Four neutrons in the 0i13/2 shell with a quadrupole force: bounds on the lowest I = 2 level

Four neutrons occupy one j = 13/2 orbit, a finite basis of 14 states. In MeV,
H = −n₀ − 0.82 n₂ − 0.44 n₄ + 0.02 n₆ + 0.41 n₈ + 0.48 n₁₀ − 0.05 n₁₂,
where n_J counts the pairs of angular momentum J = 0, 2, …, 12. The pair energies are those of a pure quadrupole–quadrupole attraction, rounded. Bound E, the lowest of the four levels with total spin I = 2.

Bounds are rounded outwards (lower ones down, upper ones up), and the certificate's collected terms down. Gaps and percentages come from the printed numbers.

⟨H⟩ depends only on the mean n_J ≥ 0, so minimizing it under any conditions that every state obeys bounds E from below. There are 4·3/2 = 6 pairs, so E ≥ 6·(−1) = −6. Written as a sum over pairs, I² fixes X = 6 n₂ + 20 n₄ + 42 n₆ + 72 n₈ + 110 n₁₀ + 156 n₁₂ at I(I + 1) + 4·2·j(j + 1) = 6 + 390 = 396. These sum rules give −3.59, at n₀ = 45/13 and n₁₂ = 33/13.

The square of the rank-k multipole operator (k = 2, …, 13) can't be negative. Recoupled into pairs, it is G_k = 4 + 2 Σ R_k(J) n_J ≥ 0, with R_k(J) = −14{13/2 13/2 J; 13/2 13/2 k} (a 6j symbol). With v particles unpaired (the seniority), the quasi-spin Casimir gives n₀ = (4 − v)(12 − v)/28. The levels divide into 1 with v = 2 and 3 with v = 4, so n₀ ≤ 5/7.

Of these 13 inequalities the minimum violates seven. Each step imposes the violated one that raises the bound most. Only the closest runners-up are named, and bounds come from the unrounded minima.
1. G₃ = 4 − (48620 n₀ + 31603 n₂ + 2105 n₄ − 19994 n₆ − 16654 n₈ + 10725 n₁₀ + 17303 n₁₂)/24310 is −4.73 there. Imposing G₃ ≥ 0 gives E ≥ −2.44, at n₂ ≈ 1.73, n₄ ≈ 2.06 and n₁₂ ≈ 2.21. In its place, G₁₃ (which was −2.9) would give −2.78, G₅ (which was −5.0) would give −3.13 and n₀ ≤ 5/7 would give −3.18.
Now all 13 hold. For a certificate, subtract the conditions with rounded multipliers, collect terms, and give all 6 pairs the lowest coefficient:
H ≥ H − 0.266 G₃ − 0.00409 (X − 396)
≥ 0.555 − 0.468 n₀ − 0.499 n₂ − 0.499 n₄ − 0.371 n₆ − 0.067 n₈ + 0.147 n₁₀ − 0.499 n₁₂
≥ 0.555 − 6·0.499 ≥ −2.44.
Leaving out one group at a time, the linear program falls to −3.18 without the odd-rank G_k, and can spare seniority or the even-rank G_k.

Trial states in this sector bound E from above. The one of seniority 2, with n_J ≈ 0.71, 1.12, 0.74, 0.73, 0.58, 0.62, 1.50, gives E ≤ −1.48. The best I = 2 vector in 53 determinants (6 ms), with n_J ≈ 0.53, 0.90, 1.48, 0.96, 0.12, 0.01, 1.99, gives E ≤ −1.95. (A state of greatest G₂ does as well, to two decimals.) The best vector's excess of 0.49 MeV over −2.44 comes from the certificate's terms (multiplier times value in the unrounded state), led by 0.266·1.08 for G₃ (59%), 0.128·0.958 for n₆ (25%), 0.432·0.120 for n₈ (11%) and 0.031·0.535 for n₀ (3%).

For O of the form a†a†a† (T1) or a†a†a (T2), the three-body terms of O†O + OO† ≥ 0 cancel, which leaves 34 matrix conditions on the n_J, of size ≤ 7. Step 1 violates ten, above all T2 at rank 19/2. That one implies −52 n₀ − 37 n₂ + 99 n₆ + 85 n₈ + 47 n₁₀ − 4 n₁₂ ≥ 0, where step 1 has −73, and this cut alone gives −2.31. With all 34, a minimum (uncertified) has n_J ≈ 0.71, 0.78, 1.56, 0.87, 0.00, 0.00, 2.07.
conditions | E ≥ | gap | time
sum rules | −3.59 | 68% | <1 ms
linear program | −2.44 | 20% | <1 ms
+ T1 | −2.44 | 20% | 10 ms
+ T2 | −2.13 | 7.5% | 40 ms
Gaps to the upper bound are shares of the 2.41 MeV of binding below 0.46, the mean energy of all states. So −2.13 ≤ E ≤ −1.95 MeV, with the lower bound from the T2 row, whose own certificate isn't printed.

Adding ⟨H⟩ ≤ −1.95 and extremizing each n_J encloses its mean in the true lowest state.
J | linear program | + T1, T2
0 | 0.00 to 0.72 | 0.00 to 0.72
2 | 0.00 to 2.79 | 0.01 to 2.13
4 | 0.00 to 3.74 | 0.34 to 2.64
6 | 0.00 to 1.88 | 0.31 to 1.57
8 | 0.00 to 1.13 | 0.00 to 0.54
10 | 0.00 to 0.76 | 0.00 to 0.38
12 | 1.71 to 2.21 | 1.85 to 2.08